A conformal image of the disc, of degree 5

The region is the image of |z| < 1 under f = z + 3z²/8 + z³/4 + 3z⁴/16 + 3z⁵/20. Bound the lowest eigenvalue λ of the continuum −∇² with a hard wall.

Bounds are rounded outwards (lower ones down, upper ones up). Gaps and percentages come from the printed bounds.

Here f′ = 1 + 3z/4 + 3z²/4 + 3z³/4 + 3z⁴/4. As (1 − z)f′ = 1 − z/4 − 3z⁵/4 has a positive real part, f is close-to-convex and so one-to-one (Kaplan). Pulled back to the disc, with z = r exp(iθ), the problem is −∇²ψ = λ|f′|²ψ. The area is π(1 + 9/32 + 3/16 + 9/64 + 9/80) ≤ 1.72188π, so with j = 2.4048255…, Faber–Krahn gives λ ≥ j²/1.72188 ≥ 3.358. The trial state 1 − r² gives λ ≤ 1/(1/6 + 3/128 + 3/320 + 3/640 + 3/1120) ≤ 4.835. The torsion function solves −∇²w₁ = |f′|² term by term:

source | term of w₁ | ∫source×w₁/π
1 | (1 − r²)/4 | 11/64
9r²/16 | 9(1 − r⁴)/256 | 0.033796
9r⁴/16 | (1 − r⁶)/64 | 0.017421
9r⁶/16 | 9(1 − r⁸)/1024 | 0.010678
9r⁸/16 | 9(1 − r¹⁰)/1600 | 0.007233
3r/2 × cos θ | 3(r − r³)/16 × cos θ | 21/512
9r³/8 × cos θ | 3(r − r⁵)/64 × cos θ | 0.016009
9r⁵/8 × cos θ | 3(r − r⁷)/128 × cos θ | 0.009872
9r⁷/8 × cos θ | 9(r − r⁹)/640 × cos θ | 0.006714
3r²/2 × cos 2θ | (r² − r⁴)/8 × cos 2θ | 7/512
9r⁴/8 × cos 2θ | 9(r² − r⁶)/256 × cos 2θ | 0.006294
9r⁶/8 × cos 2θ | 3(r² − r⁸)/160 × cos 2θ | 0.004265
3r³/2 × cos 3θ | 3(r³ − r⁵)/32 × cos 3θ | 27/5120
9r⁵/8 × cos 3θ | 9(r³ − r⁷)/320 × cos 3θ | 0.002662
3r⁴/2 × cos 4θ | 3(r⁴ − r⁶)/40 × cos 4θ | 3/1600

The last column adds up to m₁ ≤ 0.34866. The disc with the same torsional rigidity πm₁ has a lower level (Kohler-Jobin), so λ ≥ j²/√(8m₁) ≥ 3.4627. Iterate −∇²wₙ₊₁ = |f′|²wₙ exactly, with mₙ = ∫|f′|²wₙ/π and m₀ = area/π. Then wₙ has the energy m₂ₙ₋₁/m₂ₙ, an upper bound, and the variance m₂ₙ₋₂/m₂ₙ − (m₂ₙ₋₁/m₂ₙ)². From below, Payne–Rayner's (∫ψ)² ≥ (4π/λ)∫ψ² gives λ²ⁿ⁺¹ ≥ 4/m₂ₙ, and Temple can use λ₂ ≥ 6.71, twice Faber–Krahn's bound (Krahn–Szegő).

n | m₂ₙ₋₁ | m₂ₙ | variance | Payne–Rayner | Temple | upper | Temple's gap/upper | time so far
1 | 0.34865411 | 0.095468272 | 4.70 | 3.4732 | 2.115 | 3.653 | 42% | 3 ms
2 | 0.027026786 | 0.0076938479 | 0.069 | 3.4928 | 3.491 | 3.513 | 0.63% | 10 ms
3 | 0.0021925312 | 0.00062493857 | 0.00253 | 3.4974 | 3.50760 | 3.50840 | 0.023% | 50 ms

The best mixtures of the first two, three and four iterates put λ in [3.498, 3.509], [3.508174, 3.508214] and [3.508207, 3.508208]. Against the last upper bound, Faber–Krahn is 4.3% too low, and Kohler-Jobin 1.3%.